How low can the lattice energy of rigid-ion GaBr₃ be, over all crystal structures?

Ions are modelled as classical hard spheres with central point charges: Ga³⁺ of radius 0.6 Å and Br⁻ of radius 1.95 Å. Two ions that don't overlap have the energy Z_i Z_j/r, with r in Å, so the unit is e²/(4πε₀ Å), about 14.4 eV. The radii only define a model, which needn't reproduce a real compound. Bound E₀, the infimum of the Ewald energy per formula unit over all periodic arrangements with the composition GaBr₃, at any density and with any cell.

Bounds are rounded outwards (lower ones down, upper ones up). Gaps and the bounds on M come from the printed energy bounds.

Onsager spreads each charge over its ion's surface. By Newton's theorem no pair energy changes, and the total with the self-energies Z²/(2R) is a nonnegative field energy. So E₀ ≥ −(9/0.6 + 3/1.95)/2 ≈ −(15 + 1.5385)/2 ≥ −8.27. Shells of like sign may overlap, since that only lowers their repulsion. So the cations' shells can grow by δ if the anions' shrink by δ. The best δ solves 9/(0.6 + δ)² = 3/(1.95 − δ)², and δ = 1.02 gives E₀ ≥ −(9/1.62 + 3/0.93)/2 ≈ −(5.5556 + 3.2258)/2 ≥ −4.40.

The contact distances are Ga–Ga 1.2, Ga–Br 2.55, Br–Br 3.9, and the radius ratio is 0.31. Each structure type (or its antitype) below has its free parameters tuned within a range and is shrunk until ions touch. Only the nearest shells are listed.
type | Br around Ga | touching, to 0.5% | volume (Å³) | E, at most
ReO₃ | 6 at 2.76, 24 at 6.17 | Br–Br | 168 | −3.246
Y(OH)₃ (c/a = 0.75) | 3 at 2.85, 6 at 3.69 | Br–Br | 149 | −2.858
Na₃As (c/a = 1.6) | 2 at 3.18, 3 at 3.70 | Br–Br | 183 | −2.625
Li₃N (c/a = 0.9) | 2 at 3.04, 6 at 3.90 | Br–Br | 240 | −2.618
BiF₃ | 8 at 3.90, 6 at 4.50 | Br–Br | 183 | −2.456
AuCu₃ | 12 at 3.90, 24 at 6.76 | Br–Br | 168 | −2.452
The first is Pm-3m with a = 5.515, Ga at (0, 0, 0), Br at (1/2, 0, 0).
The ReO₃ type lies 1.154 above the better smearing bound. No shells overlap in it, so all of that is field energy.

More generally, replace each pair energy by a smooth h_ij(r) that is no larger beyond contact. If the matrix of Fourier transforms ĥ_ij(k) is positive semidefinite, the sum of h over all pairs and self-pairs is a sum of squares over k, so E₀ ≥ −[h_GaGa(0) + 3h_BrBr(0)]/2. A semidefinite program takes h_ij as a Gaussian-smoothed pair energy plus a polynomial in r² times a Gaussian, and interval arithmetic verifies it. Its dual is the relaxed optimum, a set of neighbour shells (uncertified, and counted only above 0.02 neighbours) that no crystal need have. Gaps are relative to the best lattice energy found.
method | Br touching Ga | h_GaGa(0), h_BrBr(0) | lower bound | gap | seconds (per Gaussian width)
ionic radii | – | 15.000, 0.513 | −8.27 | 155% | –
shifted radii | – | 5.556, 1.075 | −4.40 | 36% | –
degree 3 | 6.81 | 4.0867, 1.0092 | −3.558 | 9.6% | 0.4
degree 7 | 5.67 | 3.9013, 1.0152 | −3.474 | 7.0% | 0.7
degree 15 | 5.61 | 3.909, 1.007 | −3.465 | 6.7% | 1.3
degree 23 | 5.61 | 3.9087, 1.0065 | −3.465 | 6.7% | 2.7
So −3.465 ≤ E₀ ≤ −3.246.

nearest shells | relaxed optimum | ReO₃ type
Ga around Ga | 5.73 at 5.23, 10.4 at 6.61 | 6 at 5.52, 12 at 7.80
Br around Ga | 5.61 at 2.55, 26.3 at 5.58 | 6 at 2.76, 24 at 6.17
Br around Br | 11.9 at 3.90, 15.9 at 6.06 | 8 at 3.90, 6 at 5.52
Without the hard cores between like charges, the bound falls to −3.949, and the optimum has Br–Br pairs at 2.50.

Write E = −3M/2.55, so that M is an effective Madelung constant at the contact distance. The ReO₃ type has M ≥ 2.759, and no arrangement of these ions has M > 2.946. Its unlike ions are held 2.7577 apart, and referred to that distance its unrounded energy gives the usual Madelung constant 2.9847.